The best shape of cluster for the two-orbital Kanamori model on the Union Jack lattice at n = 2

Spin-½ electrons move on an infinite two-dimensional lattice with sites A and B in each cell. Each site i also has a second orbital, labelled i′. Each cell's bonds, with the far end's cell offset in brackets, are of two types:
  α (half-diagonals): A–B, B–A(1,0), B–A(0,1), B–A(1,1), with t = 1, t′ = 0.5
  β (sides): A–A(1,0), A–A(0,1), with t = 0.25, t′ = 0.12
Coordination numbers are 8 for A, and 4 for B.

  H = Σ_bonds [−t T_ij − t′ T_i′j′] + Σ_sites [U d_i + U₂ d_i′ + U′ n_i n_i′ − J_H(2 S_i·S_i′ + (1/2) n_i n_i′ − P_ii′)],

with T_ij = Σ_σ (c†_iσ c_jσ + h.c.), n_i = n_i↑ + n_i↓, d_i = n_i↑ n_i↓, S_i the spin at i and P_ij = c†_i↑ c†_i↓ c_j↓ c_j↑ + h.c. Here U = 4, U₂ = 4, U′ = 3.2 and J_H = 0.4. There are n = 2 electrons per site, or 4 per cell, and e is the ground-state energy per site.

Which of these clusters of four sites gives the highest lower bound on e? Sites are named by position, so B10 is site B of cell (1,0).
  (a) A01 B10 A11 B11
  (b) A00 B00 A01 B01
  (c) A00 B00 A01 A10
  (d) B00 A01 B01 A11

Bounds are rounded outwards (lower ones down, upper ones up). Gaps come from the printed numbers.

Averaging a ground state over the lattice's symmetries keeps its energy and gives equivalent terms equal means. So if a cluster operator h has the same total coefficient, for each type of term, as one cell of H − μ Σ (n_i + n_i′), then 2e − 4μ = ⟨h⟩, which is at least the lowest level λ of h over all sectors of particle number and Sᶻ. Each bound has its own best μ, and a cluster's means refer to a mixture of the lowest states of h with the right density. A cell has four α bonds and two β bonds, so with the sites numbered as listed, equal weights are:
cluster | bonds | shape | weight of a bond (α, β) | of a site (A, B)
(a) | α 23 34, β 13 | star | 2, 2 | 1/2, 1/2
(b) | α 12 23 34, β 13 | triangle, one dangling site | 4/3, 2 | 1/2, 1/2
(c) | α 12 23 24, β 13 14 | two triangles | 4/3, 1 | 1/3, 1
(d) | α 12 14 23 34, β 24 | two triangles | 1, 2 | 1/2, 1/2

Upper bounds come from trial states. Uncorrelated sites, filled at random so as to minimize just the on-site terms, have energy 2.8. A Hartree–Fock state (local spins up to 0.45 per orbital, hardly any net spin) gives e ≤ 1.8376. Separate strips holding 2/3 of the bonds, in matrix-product states of bond dimension 50, give e ≤ 1.9996. A gap is the distance from a lower bound to 1.8376, relative to the energy 2.8 − 1.8376 = 0.9624 gained over the uncorrelated sites.

Each bound is at its best μ. N lists the particle numbers in one optimal mixture, with uncertified probabilities.
cluster | equal weights | optimized weights | gap | N | seconds
(a) | −0.3681 | −0.0183 | 193% | 7 (0.265), 8 (0.470), 9 (0.265) | 9
(b) | −0.0809 | 0.2288 | 167% | 8 | 24
(c) | 0.6579 | 0.6600 | 122% | 8 | 7
(d) | 0.9347 | 0.9347 | 94% | 8 | 3

Cluster (d) is best either way. Here a cluster with more bonds always gives the better optimized bound. Reweighting helps (a) most, by 0.3498.

The weights of (a), at μ = 5, round to
  h = −4(T_23 + T_34)/2 − 2(T_2′3′ + T_3′4′)/2 − 0.5 T_13 − 0.24 T_1′3′ + 0.4 P_33′ + 0.4(P_22′ + P_44′)/2 + 0.02 S_1·S_1′ − 0.82 S_3·S_3′ − 0.8(S_2·S_2′ + S_4·S_4′)/2 − 0.02 d_1 + 4.02 d_3 − 0.01 d_1′ + 4.01 d_3′ + 4(d_2 + d_4)/2 + 4(d_2′ + d_4′)/2 + 3 n_3 n_3′ + 3(n_2 n_2′ + n_4 n_4′)/2 − 5 n_3 − 5 n_3′ − 5(n_2 + n_4)/2 − 5(n_2′ + n_4′)/2.
With 0, 1, 2, … electrons the lowest levels are about 0.00, −6.87, −12.17, −15.62, −18.24, −19.43, −20.020, −20.032, −20.040, −20.048, −20.049, −19.46, −18.26, −15.65, −12.19, −6.88, 0.00. The proved minimum gives e ≥ [−20.0490 + 5 × 4]/2 = −0.0245. A separate certificate, not shown, has less rounded coefficients, and its own minimum over all particle numbers gives −0.0183.

The weights of (c), at μ = 5.35, round to
  h = −1.33 T_12 − 2.67(T_23 + T_24)/2 − 0.67 T_1′2′ − 1.33(T_2′3′ + T_2′4′)/2 − 0.5(T_13 + T_14)/2 − 0.24(T_1′3′ + T_1′4′)/2 + 0.13 P_11′ + 0.27(P_33′ + P_44′)/2 + 0.4 P_22′ − 0.27 S_1·S_1′ − 0.53(S_3·S_3′ + S_4·S_4′)/2 − 0.8 S_2·S_2′ + 1.33 d_1 + 2.67(d_3 + d_4)/2 + 1.34 d_1′ + 2.66(d_3′ + d_4′)/2 + 4 d_2 + 4 d_2′ + 0.99 n_1 n_1′ + 2.01(n_3 n_3′ + n_4 n_4′)/2 + 3 n_2 n_2′ − 1.61 n_1 − 3.74(n_3 + n_4)/2 − 1.7 n_1′ − 3.65(n_3′ + n_4′)/2 − 5.35 n_2 − 5.35 n_2′.
The levels are about 0.00, −6.55, −11.26, −14.46, −16.89, −18.24, −19.17, −19.91, −20.080, −19.83, −19.24, −18.35, −16.89, −15.02, −12.51, −8.61, −2.80. The proved minimum gives e ≥ [−20.0800 + 5.35 × 4]/2 = 0.6600.

For (d) the weights, at μ = 6.08, round to
  h = −4(T_12 + T_14 + T_23 + T_34)/4 − 2(T_1′2′ + T_1′4′ + T_2′3′ + T_3′4′)/4 − 0.5 T_24 − 0.24 T_2′4′ + 0.4(P_22′ + P_44′)/2 + 0.4(P_11′ + P_33′)/2 − 0.8(S_2·S_2′ + S_4·S_4′)/2 − 0.8(S_1·S_1′ + S_3·S_3′)/2 + 4(d_2 + d_4)/2 + 4(d_2′ + d_4′)/2 + 4(d_1 + d_3)/2 + 4(d_1′ + d_3′)/2 + 3(n_2 n_2′ + n_4 n_4′)/2 + 3(n_1 n_1′ + n_3 n_3′)/2 − 6.08(n_2 + n_4)/2 − 6.08(n_2′ + n_4′)/2 − 6.08(n_1 + n_3)/2 − 6.08(n_1′ + n_3′)/2.
The levels are about 0.00, −5.31, −10.22, −13.77, −16.95, −19.00, −20.55, −21.83, −22.451, −22.448, −22.02, −21.33, −19.94, −18.01, −15.74, −12.37, −8.64. The proved minimum gives e ≥ [−22.4506 + 6.08 × 4]/2 = 0.9347.

The gap 0.9029 of (d) splits among the terms of H by the difference of their uncertified means:
term | coefficient per site | mean in the bound | in the best trial state | part of the gap
T_ij on α bonds | −2 | 0.9222 | 0.6270 | 0.5904
T_i′j′ on α bonds | −1 | 0.8148 | 0.4110 | 0.4038
d_i on A | 2 | 0.1405 | 0.1216 | −0.0378
d_i′ on A | 2 | 0.0908 | 0.0468 | −0.0880
S_i·S_i′ on A | −0.4 | 0.1286 | 0.1658 | −0.0149
d_i′ on B | 2 | 0.0774 | 0.0429 | −0.0690
n_i n_i′ on B | 1.5 | 0.9167 | 0.9850 | 0.1025
S_i·S_i′ on B | −0.4 | 0.1286 | 0.1658 | −0.0149
Six smaller terms, not listed, make up 0.0308.

Two shapes can share H, each adding its own λ. Pairing (d) with (c) gives 0.9365. No other pair was tried.

Result: 0.9365 ≤ e ≤ 1.8376, a gap of 94%. The lower bound comes from pairing (d) with (c), by a separate certificate that is not shown.

With U, U₂, U′ and J_H set to zero, the optimized bounds become (a) −4.3068, (b) −4.2427, (c) −3.5519 and (d) −3.3928, so the lead is unchanged.